Weighted cluster bounds for the Hubbard model on the pyrochlore lattice at n = 1

Spin-½ electrons move on an infinite three-dimensional lattice with sites A, B, C and D in each cell. Each cell's bonds, with the far end's cell offset in brackets, are A–B, A–C, A–D, B–C, B–D, C–D, B–A(1,0,0), C–A(0,1,0), D–A(0,0,1), B–D(1,0,−1), B–C(1,−1,0), C–D(0,1,−1). Each site has six bonds.

  H = −Σ_bonds t T_ij + Σ_sites U d_i,

with T_ij = Σ_σ (c†_iσ c_jσ + h.c.), n_i = n_i↑ + n_i↓ and d_i = n_i↑ n_i↓. Here t = 1 and U = 2. There is n = 1 electron per site, and e is the ground-state energy per site. How well do clusters of 2 to 9 sites, and stars, bound e from below?

Bounds are rounded outwards (lower ones down, upper ones up), and levels are rounded down unless marked “about”. Unless stated otherwise, gaps and percentages come from the printed numbers.

Single bonds. Sharing each site's terms equally among its bonds writes H as a sum of two-site operators h.
  12 per cell: h = −T_12 + (1/3)(d_1 + d_2). Its covalent and even ionic singlets form [[0, −2], [−2, 1/3]]. With N = 0 to 4 electrons the lowest levels are 0, −1, 1/6 − (1/6)√145 ≥ −1.8403, −2/3 and 2/3.
A bond holds N = 2 on average, and that level lies on the levels' lower convex hull, so e ≥ 3 × [−1.8403] = −5.5209.

Stars. Give each site its own terms, with μ = 1, and half of each of its bonds. Its neighbours then enter through a single orbital 2, with hopping ½√(Σt²).
  Σt² = 6 × 1², so h = −√1.5 T_12 + 2 d_1 − n_1, with lowest levels 0, −0.5 − 0.5√7 ≥ −1.8229, −3, −0.5 − 0.5√7 ≥ −1.8229 and 0 for N = 0 to 4.
So e ≥ [4 × (−3.0000) + 1 × 4]/4 = −2.0000.

Upper bounds come from trial states. Uncorrelated sites, filled at random so as to minimize just the on-site terms, have energy 0. A Hartree–Fock state with no appreciable local spins and about equal densities on all sites gives e ≤ −1.4973. Separate rods holding 17/24 of the bonds, in matrix-product states of bond dimension 50, give e ≤ −1.0851. A gap is the distance from a lower bound to −1.4973, relative to the energy 1.4973 gained over the uncorrelated sites.

Anderson's clusters. Averaging a ground state over the lattice's symmetries keeps its energy and gives equivalent terms equal means. All sites are equivalent. So if a cluster operator h has the same total coefficient, for each type of term, as one cell of H − μ Σ n_i, then 4e − 4μ = ⟨h⟩, which is at least the lowest level λ of h over all sectors of particle number and Sᶻ. Each bound has its own best μ, and a cluster's means refer to a mixture of the lowest states of h with the right density. The table gives the lower bound on e when each total is shared equally, and when the shares are optimized. Sites are named by position, so B100 is site B of cell (1,0,0).
row | sites | shape | bonds | largest sector | equal weights | optimized | gap | seconds
(a) | A000 B000 C000 | triangle | 3 | 9 | −2.5814 | −2.5814 | 72% | 0.1
(b) | A000 B000 C000 D000 | complete graph | 6 | 36 | −1.6705 | −1.6705 | 12% | <0.1
(c) | A000 B000 C000 D000 A001 | four triangles, one dangling site | 7 | 100 | −2.1258 | −1.6609 | 11% | 0.3
(d) | A001 B001 C001 D001 D010 A011 | five triangles | 9 | 400 | −2.0048 | −1.6532 | 10% | 0.8
(e) | A011 B011 C011 D011 C101 D110 A111 | eight triangles | 12 | 1225 | −1.6925 | −1.6102 | 7.5% | 2
(f) | A011 B011 C011 D011 A012 C101 D110 A111 | eight triangles, one dangling site | 13 | 4900 | −1.9356 | −1.6101 | 7.5% | 15
(g) | A011 B011 C011 D011 D020 A021 C101 D110 A111 | nine triangles | 15 | 15876 | −1.8903 | −1.6095 | 7.5% | 88
With equal weights (c), (d), (e), (f) and (g) each lose to some smaller cluster. Optimized, (c) with 5 sites beats every equal-weight row.

Number the sites as listed, from 1. Row (c) has bonds 12 13 14 23 24 34 45. Its optimized weights, at μ = 2.62, round to
  h = −5.87(T_12 + T_13 + T_23)/3 − 6.03(T_14 + T_24 + T_34)/3 − 0.1 T_45 + 5.5(d_1 + d_2 + d_3)/3 + 2.52 d_4 − 0.02 d_5 − 7.59(n_1 + n_2 + n_3)/3 − 2.89 n_4.
With 0, 1, 2, … electrons the lowest levels are about 0.00, −8.58, −16.69, −16.94, −17.114, −17.124, −17.130, −17.07, −15.81, −14.55, −12.96. The proved minimum gives e ≥ [−17.1298 + 2.62 × 4]/4 ≥ −1.6625. A separate certificate, not shown, has less rounded coefficients, and its own minimum over all particle numbers gives −1.6609.

Row (d) has bonds 12 13 14 23 24 34 35 36 56. Its optimized weights, at μ = 2.6, round to
  h = −5.81(T_12 + T_14 + T_24)/3 − 6.01(T_13 + T_23 + T_34)/3 − 0.17(T_35 + T_36)/2 − 0.01 T_56 + 5.32(d_1 + d_2 + d_4)/3 + 2.68 d_3 − 7.41(n_1 + n_2 + n_4)/3 − 2.96 n_3 − 0.03(n_5 + n_6)/2.
The levels are about 0.00, −8.51, −16.56, −16.83, −16.97, −17.011, −17.016, −17.021, −17.016, −16.94, −15.70, −14.46, −12.80. The proved minimum gives e ≥ [−17.0210 + 2.6 × 4]/4 ≥ −1.6553. A separate certificate with less rounded coefficients gives −1.6532.

Row (f) has bonds 12 13 14 23 24 26 27 28 34 45 67 68 78. In its certificate, at μ = 2.65, h is the sum over rows of the coefficient times the average of the operators.
operators | equal share | mean at equal shares (uncertified) | optimized coefficient, rounded
T_ij, total −12:
  T_12, T_23 | 2/13 | 0.83 | −2.14
  T_13 | 1/13 | 1.41 | −0.94
  T_14, T_34 | 2/13 | 0.63 | −1.89
  T_24 | 1/13 | 0.53 | −1.07
  T_26, T_27, T_28 | 3/13 | 0.79 | −3.18
  T_45 | 1/13 | 1.65 | 0
  T_67, T_68, T_78 | 3/13 | 0.43 | −2.78
d_i, total 8:
  d_1, d_3 | 1/4 | 0.10 | 1.1
  d_2 | 1/8 | 0.10 | 4.7
  d_4 | 1/8 | 0.18 | 0.6
  d_5 | 1/8 | 0.41 | 0
  d_6, d_7, d_8 | 3/8 | 0.25 | 1.6
n_i, total −10.6:
  n_1, n_3 | 1/4 | 0.72 | −2.17
  n_2 | 1/8 | 0.68 | −4.1
  n_4 | 1/8 | 0.92 | −1.12
  n_5 | 1/8 | 1.33 | 0
  n_6, n_7, n_8 | 3/8 | 1.21 | −3.21
The levels are about 0.00, −6.20, −11.29, −14.19, −17.011, −17.029, −17.043, −17.044, −17.044, −17.044, −17.042, −16.92, −16.53, −16.14, −15.73, −15.31, −13.20. The proved minimum gives e ≥ [−17.0436 + 2.65 × 4]/4 = −1.6109. A separate certificate with less rounded coefficients gives −1.6101. Equal weights let ⟨T_45⟩ exceed ⟨T_67⟩ by 1.22, and the optimum brings both to about 0.65. Site 5 ends up unused.

Reweighting (f) gains 0.3255, or 74% of its gap at equal weights. By the unrounded bounds of separate runs, reweighting only T_ij gives 42% of that gain, only n_i gives 36% and only d_i gives 19%. Reweighting all but T_ij gives 41%, all but n_i gives 68% and all but d_i gives 83%.

The gap 0.1128 of (f) splits among the terms of H by the difference of their uncertified means:
term | coefficient per site | mean in the bound | in the best trial state | part of the gap
T_ij | −3 | 0.6511 | 0.6658 | −0.044
d_i | 2 | 0.1716 | 0.2500 | 0.157

Result: −1.6095 ≤ e ≤ −1.4973, a gap of 7.5%. The lower bound comes from row (g), by a separate certificate that is not shown.